Magnetization steps of spins 1 on a strip of 6 edge-sharing triangles

All 8 sites have spin s = 1. H = Σ J Sᵢ·Sⱼ over 13 bonds:
J = 3 on 1–2, 2–3, 3–4, 4–5, 5–6, 6–7, 7–8
J = 1 on 1–3, 2–4, 3–5, 4–6, 5–7, 6–8
Bound the lowest energy E(S) of each total spin. With M the total Sᶻ, which M are provably the ground state's in H − hM?

Bounds on E(S) are rounded outwards (lower ones down, upper ones up), and the largest ε is rounded up. Gaps, steps and percentages come from the printed numbers.

The polarized state has E(8) = 7×3 + 6×1 = 27. A magnon Σ uᵢS⁻ᵢ lowers this by ε if εuᵢ = Σⱼ J sⱼ(uᵢ − uⱼ). Here Σⱼ J sⱼ is 4 on {1,8}, 7 on {2,7} and 8 on {3,4,5,6}, which leads to ε(ε³ − 24ε² + 175ε − 364)(ε⁴ − 30ε³ + 301ε² − 1090ε + 834) = 0. The largest ε is the top root of ε⁴ − 30ε³ + 301ε² − 1090ε + 834, just under 12.0655. With each spin split into 2s spins 1/2, magnons are bosons whose hard cores and SᶻSᶻ repulsion (J > 0) only raise the energy, so E(8 − k) ≥ 27 − 12.0655k, and ε is the saturation field.

For S = 1, split H − 2.25M into solvable pieces, whose minima add up to a lower bound. S(A) sums the spins on the sites A, and a ⊗ b → c gives the sizes of two spins and of their sum. M′ is a piece's own M:
  1.25 S₁·S₂ − 1.25M′ is least at 1 ⊗ 1 → 0: 1.25×(−2) − 1.25×0 = −2.5; likewise S₇·S₈
  0.25 S₃·S₄ − 0.25M′ is least at 1 ⊗ 1 → 0: 0.25×(−2) − 0.25×0 = −0.5; likewise S₅·S₆
  0.75 S₂·S(1,3) is least at 1 ⊗ 2 → 1: 0.75×(−3) = −2.25; likewise S₇·S(6,8)
  0.25 S₃·S(2,4) is least at 1 ⊗ 2 → 1: 0.25×(−3) = −0.75; likewise S₆·S(5,7)
  0.5 S₄·S(3,5) is least at 1 ⊗ 2 → 1: 0.5×(−3) = −1.5; likewise S₅·S(4,6)
  0.5 S(1,2,3)² − M′ is least at spin 0: 0.5×0 − 1×0 = 0; likewise S(6,7,8)²
  0.5 S(2,3,4)² is least at spin 0: 0.5×0 = 0; likewise S(5,6,7)²
  0.5 S(3,4,5)² − M′ is least at spin 0: 0.5×0 − 1×0 = 0; likewise S(4,5,6)²
Bonds in several pieces get their full J: 1.25 + 1 + 0.75 = 3 on 1–2; 2×1 + 0.75 + 0.25 = 3 on 2–3; 2×1 + 0.5 + 2×0.25 = 3 on 3–4; 2×1 + 2×0.5 = 3 on 4–5 (and bonds equivalent by symmetry). The pieces' fields total 1.25 + 1 = 2.25 on 1, 2, 7, 8; 2×1 + 0.25 = 2.25 on 3, 4, 5, 6. Subtract the squares' s(s+1) terms, 18. The sum is −2×2.5 − 2×0.5 − 2×2.25 − 2×0.75 − 2×1.5 − 18 = −33, so at M = S, E(S) ≥ −33 + 2.25S.

A moment bound minimizes ⟨H⟩ requiring only ⟨O†O⟩ ≥ 0 for spin polynomials O of a given degree (at degree 3, scalars and vectors on connected sites), and that S² acts as S(S+1) in the moments used. From degree 2 it also uses two facts about a sector's lowest state: ⟨[H, Sᵢ·Sⱼ×Sₖ]⟩ = 0, and ⟨[O, [H, O]]⟩ ≥ 0 for O = Σ c Sᵢ·Sⱼ. At S = 1 the sizes are 16 (<0.1 s), 230 (0.2 s) and 1037 (0.9 s) moments. Certified bounds on E(S), with the pieces retuned for each S:
S | multiplets | magnons ≥ | pieces ≥ | degree 1 ≥ | degree 2 ≥ | degree 3 ≥ | trial ≤
7 | 7 | 14.934 | 14.000 | 3.056 | 14.347 | 14.934 | 14.935
6 | 28 | 2.869 | 1.500 | −6.218 | 3.550 | 3.990 | 4.002
5 | 76 | −9.197 | −9.000 | −13.978 | −5.586 | −4.887 | −4.707
4 | 154 | −21.262 | −17.500 | −20.338 | −13.097 | −12.520 | −12.393
3 | 238 | −33.328 | −24.250 | −25.377 | −19.077 | −18.391 | −18.227
2 | 280 | −45.393 | −28.500 | −29.136 | −23.573 | −23.099 | −23.001
1 | 232 | −57.459 | −30.750 | −30.900 | −26.040 | −25.858 | −25.845
0 | 91 | −69.524 | −33.000 | −30.120 | −26.193 | −25.884 | −25.878

Relative to the spectrum's width, about 27 + 25.878 = 52.878, the worst gaps to the trial energies are 83% for magnons (at S = 0), 13% for pieces (at S = 0), 22% for degree 1 (at S = 7), 1.7% for degree 2 (at S = 5) and 0.34% for degree 3 (at S = 5).

M = S is lowest wherever its trial energy − hS is below the lower bound − hS′ of every other spin S′. That proves these steps below saturation:
  M = 0 between h = 0 and −25.858 + 25.878 = 0.02
  M = 1 between h = −25.845 + 25.884 = 0.039 and −23.099 + 25.845 = 2.746
  M = 2 between h = −23.001 + 25.858 = 2.857 and −18.391 + 23.001 = 4.61
  M = 3 between h = −18.227 + 23.099 = 4.872 and −12.52 + 18.227 = 5.707
  M = 4 between h = −12.393 + 18.391 = 5.998 and −4.887 + 12.393 = 7.506
  M = 5 between h = −4.707 + 12.52 = 7.813 and 3.99 + 4.707 = 8.697
  M = 6 between h = 4.002 + 4.887 = 8.889 and 14.934 − 4.002 = 10.932
  M = 7 between h = 14.935 − 3.99 = 10.945 and 27 − 14.935 = 12.065
The widest of these, at 1/8 of the full M, spans 22% of the saturation field.